Closed-form bounds for an 11-site piece of the square lattice in the Hubbard model

The sites, with one orbital each, lie on a square grid:

             1
 2   3   4   5   6
 7   8   9
    10  11

The 13 nearest-neighbour bonds are 2–3–4–5–6, 7–8–9, 10–11, 1–5, 2–7, 3–8, 4–9, 8–10 and 9–11. The Hamiltonian is H = −t Σ hᵢⱼ + U Σ nᵢ↑nᵢ↓, where hᵢⱼ = Σσ (c†ᵢσ cⱼσ + h.c.) hops along a bond. Here t = 1 and U = 3, so energies are in units of t.

We bracket E₀, the lowest energy of this finite lattice model with 11 electrons, from the bond graph and its spectrum. Working figures are rounded, while bounds come from interval arithmetic.

Bounds are rounded outwards (lower ones down, upper ones up), and working figures to the nearest. Gaps and percentages come from the printed bounds.

The graph is bipartite, with the six sites 1, 2, 4, 6, 8 and 11 on one sublattice and five on the other, so by Lieb's theorem the ground state has spin 1/2. Its adjacency matrix A has three zero eigenvalues, and the others are ±x, where y = x² solves y⁴ − 13y³ + 50y² − 68y + 24 = 0. So x = 2.73205, 1.73205, 1.41421 and 0.73205. Dropping the repulsion gives E₀ ≥ −2Σx ≥ −13.221.

Langer and Mattis's bound splits H − 8.25 by spin, into two copies of Tσ + 0.75Σsᵢ(nᵢσ − ½), where Tσ is one spin's hopping and sᵢ = 2nᵢ,−σ − 1 = ±1 is conserved. With s the diagonal matrix of those signs, each is at least −½tr√(A² + 0.5625 − 0.75(As + sA)). Changing sign on one sublattice reverses only the last term, so by concavity it can be dropped:
E₀ ≥ 8.25 − tr√(A² + 0.5625) ≈ 8.25 − 2(2.8331 + 1.8875 + 1.6008 + 1.0480) − 3×0.75 = −8.7388, and the certified bound is E₀ ≥ −8.739.

Counting closed walks avoids the eigenvalues. From tr A² = 26, Jensen's inequality gives E₀ ≥ 8.25 − 11√(26/11 + 0.5625) ≥ −10.567. The graph has 13 bonds, 22 two-bond paths, 36 three-bond paths, eight three-armed stars, three 4-cycles, 11 tailed 4-cycles and two 6-cycles, so tr A⁴ = 2×13 + 4×22 + 8×3 = 138 and tr A⁶ = 2×13 + 12×22 + 6×36 + 12×8 + 48×3 + 12×11 + 12×2 = 902. The Gauss rule with these moments of y = x² has nodes at the roots of 421y² − 3167y + 2204, 0.776 and 6.747, with weights 8.075 and 2.925. It can only overestimate √(y + 0.5625), whose fourth derivative is negative, so E₀ ≥ −9.001, which recovers 86% of the 1.828 that Jensen lost.

For upper bounds, let the two spins fill the negative levels of −A with opposite staggered potentials ±Δ. At Δ = 1, with ω = √(x² + Δ²), each eigenvalue ±x contributes −x²/ω to the hopping energy and Δ/ω to the total staggered moment.

x | eigenvalues | ω | x²/ω | Δ/ω
2.73205 | 2 | 2.9093 | 2.5656 | 0.3437
1.73205 | 2 | 2.0000 | 1.5000 | 0.5000
1.41421 | 2 | 1.7320 | 1.1547 | 0.5774
0.73205 | 2 | 1.2393 | 0.4324 | 0.8069
0.00000 | 3 | 1.0000 | 0.0000 | 1.0000

The hopping energy is −11.3054, and the moment per site is m = 0.67782. Each site's double occupancy is (1 − mᵢ²)/4, and uneven moments only lower the total, so this spin-density wave's repulsion is at most 8.25(1 − m²) ≈ 4.4596, and E₀ ≤ −6.845. A self-consistent unrestricted determinant reaches −6.907, with |n↑ − n↓| = 0.82 (1, 6), 0.71 (7, 10), 0.70 (2, 11), 0.64 (3, 9), 0.60 (8), 0.56 (4) and 0.51 (5) on the sites in brackets.

A product of singlets puts the two-electron ground state on 2–7, 3–4, 5–6, 8–10 and 9–11 (1.5 − √6.25 = −1.0000 each), and leaves one electron on site 1. The other eight bonds average to zero, so E₀ ≤ −5.000.

With the unrestricted determinant, −8.739 ≤ E₀ ≤ −6.907, a gap of 27% of that state's binding energy from separate sites. Redoing the closed-form constructions at other U gives:

U | E₀ ≥ | ≤ spin-density wave | ≤ product of singlets | gap to the best of these
0.5 | −12.268 | −11.963 | −8.827 | 2.5%
1 | −11.407 | −10.751 | −7.807 | 6.1%
2 | −9.934 | −8.560 | −6.180 | 16%
4 | −7.762 | −5.599 | −4.142 | 39%
8 | −5.222 | −3.112 | −2.360 | 68%
16 | −3.024 | −1.606 | −1.231 | 88%